Rydberg blockade on a 19-site patch of the square lattice, at detuning Δ = 4

19 atoms sit on a square grid of spacing 1 (dots are empty):
  1  .  2
  3  4  5
  6  7  8
  9 10 11
 12 13 14
 15 16 17
 18  . 19
A radius of 2.1 blockades 66 pairs. No such pair may be doubly excited. In units of half the Rabi frequency, H = −Σ σˣᵢ − Δk on the allowed configurations, where k counts excited atoms and Δ = 4. Bound the lowest energy E₀.

Bounds, including those on Hψ/ψ, ⟨k⟩ and the cliques' levels, are rounded outwards (lower ones down, upper ones up). Widths come from the printed bounds.

Keeping the blockade only inside the cliques {1,3,6}, {2,4,5,8}, {7,9,10,11,13}, {12,15,18}, {14,16,17,19} enlarges the space, which can only lower the energy. Each clique is then a superatom whose drive grows as √size, with lowest level −(4 + √(16 + 4×5))/2 = −5, −(4 + √(16 + 4×4))/2 > −4.829 and −(4 + √(16 + 4×3))/2 > −4.646, so E₀ ≥ −5 − 2×4.829 − 2×4.646 = −23.95.

Off-diagonal elements are ≤ 0, so E₀ ≥ min Hψ/ψ for any ψ > 0 (Barta). The N(k) configurations with k excitations leave at most F(k) atoms free to be excited. Take ψ = 1.26ᵏ. Then Hψ/ψ (last column) is lowest for an excited set that leaves the most free:
k | N | such a set | its free atoms | F | −k/1.26 − 4k − 1.26F ≥
0 | 1 | {} | {1…19} | 19 | −23.94
1 | 19 | {1} | {5,7…19} | 14 | −22.44
2 | 105 | {1,5} | {9,10,12…19} | 10 | −22.19
3 | 192 | {1,5,9} | {14,16,17,18,19} | 5 | −20.69
4 | 104 | {1,5,9,18} | {14,17} | 2 | −21.7
5 | 10 | {1,5,9,14,18} | {} | 0 | −23.97
So this ψ gives E₀ ≥ −23.97. From above, ψ = 7.3ᵏ weights the rows by N×53.29ᵏ, mostly k = 4 (16.2%) and k = 5 (83.2%). The unrounded weights give ⟨k⟩ ≥ 4.826, so E₀ ≤ −(4 + 2/7.3)⟨k⟩ ≤ −20.62.

Now let ψ be any function of k. Barta gives E₀ ≥ −22.49 if every ratio r(k) = ψ(k+1)/ψ(k) has F(k)r(k) ≤ 22.49 − 4k − k/r(k−1). Rounding each down:
  r(0) = 22.49/19 → 1.183
  r(1) = (22.49 − 4 − 1/1.183)/14 → 1.26
  r(2) = (22.49 − 8 − 2/1.26)/10 → 1.29
  r(3) = (22.49 − 12 − 3/1.29)/5 → 1.632
  r(4) = (22.49 − 16 − 4/1.632)/2 → 2.019
and finally 22.49 − 20 − 5/2.019 ≈ 0.014 ≥ 0. This is a tridiagonal eigenproblem with squared off-diagonals (k+1)F(k) = 19, 28, 30, 20, 10. Rayleigh's upper bound replaces F(k) by its mean (k+1)N(k+1)/N(k), giving 19, 2²×105/19 ≈ 22.1, 3²×192/105 ≈ 16.5, 4²×104/192 ≈ 8.67, 5²×10/104 ≈ 2.40.

Or each excited atom brings its own factor:
atoms | neighbours | factor | true occupation ≈
1, 2, 18, 19 | 1: {2,3,4,6} | 1.86 | 0.47
3, 5, 15, 17 | 3: {1,4,5,6,7,9} | 1.46 | 0.38
4, 16 | 4: {1,2,3,5,6,7,8,10} | 0.19 | 0.0002
6, 8, 12, 14 | 6: {1,3,4,7,8,9,10,12} | 1.16 | 0.08
9, 11 | 9: {3,6,7,10,11,12,13,15} | 1.63 | 0.38
7, 13 | 7: {3,4,5,6,8,9,10,11,13} | 0.19 | 0.0003
10 | 10: {4,6,7,8,9,11,12,13,14,16} | 1.27 | 0.16
Of the 431 configurations, none is worse than the first of these three:
  {1,7,14,15} excited, none free: −16 − 1/1.86 − 1/0.19 − 1/1.16 − 1/1.46 ≥ −23.348
  {1,8,9,16} excited, none free: −16 − 1/1.86 − 1/1.16 − 1/1.63 − 1/0.19 ≥ −23.277
  {1,5,9,14,18} excited, none free: −20 − 2/1.86 − 1/1.46 − 1/1.63 − 1/1.16 ≥ −23.236
So E₀ ≥ −23.348, against −23.97 with one factor.

Barta's and Rayleigh's bounds, each optimized separately, with parameters counted after symmetry and widths relative to the 1.5691 that driving provably gains below −20:
  ψ(k), from the two tridiagonal eigenvalues (5 parameters): [−22.4818, −20.6887], 114%
  a factor per excited atom (7 parameters): [−23.2333, −21.2676], 125%
  × a function of k (11 parameters): [−22.0426, −21.2750], 49%
  × a factor per free atom (18 parameters): [−21.6990, −21.4672], 15%
  × pair factors at distance 2 in the blockade graph (36 parameters): [−21.6319, −21.5113], 7.7%
  eigenvector (all 431 configurations): [−21.5692, −21.5691]

Eigenvectors also give E₀ ≥ −20.4112 at Δ = 3.75 and −22.7366 at 4.25. By concavity in Δ, the ground state's ⟨k⟩ lies between 4(21.5691 − 20.4112) = 4.6316 and 4(22.7366 − 21.5691) = 4.67. So a measurement finds one of the 10 maximum independent sets with probability ≥ ⟨k⟩ − 4 ≥ 0.6316 (numerically 0.70).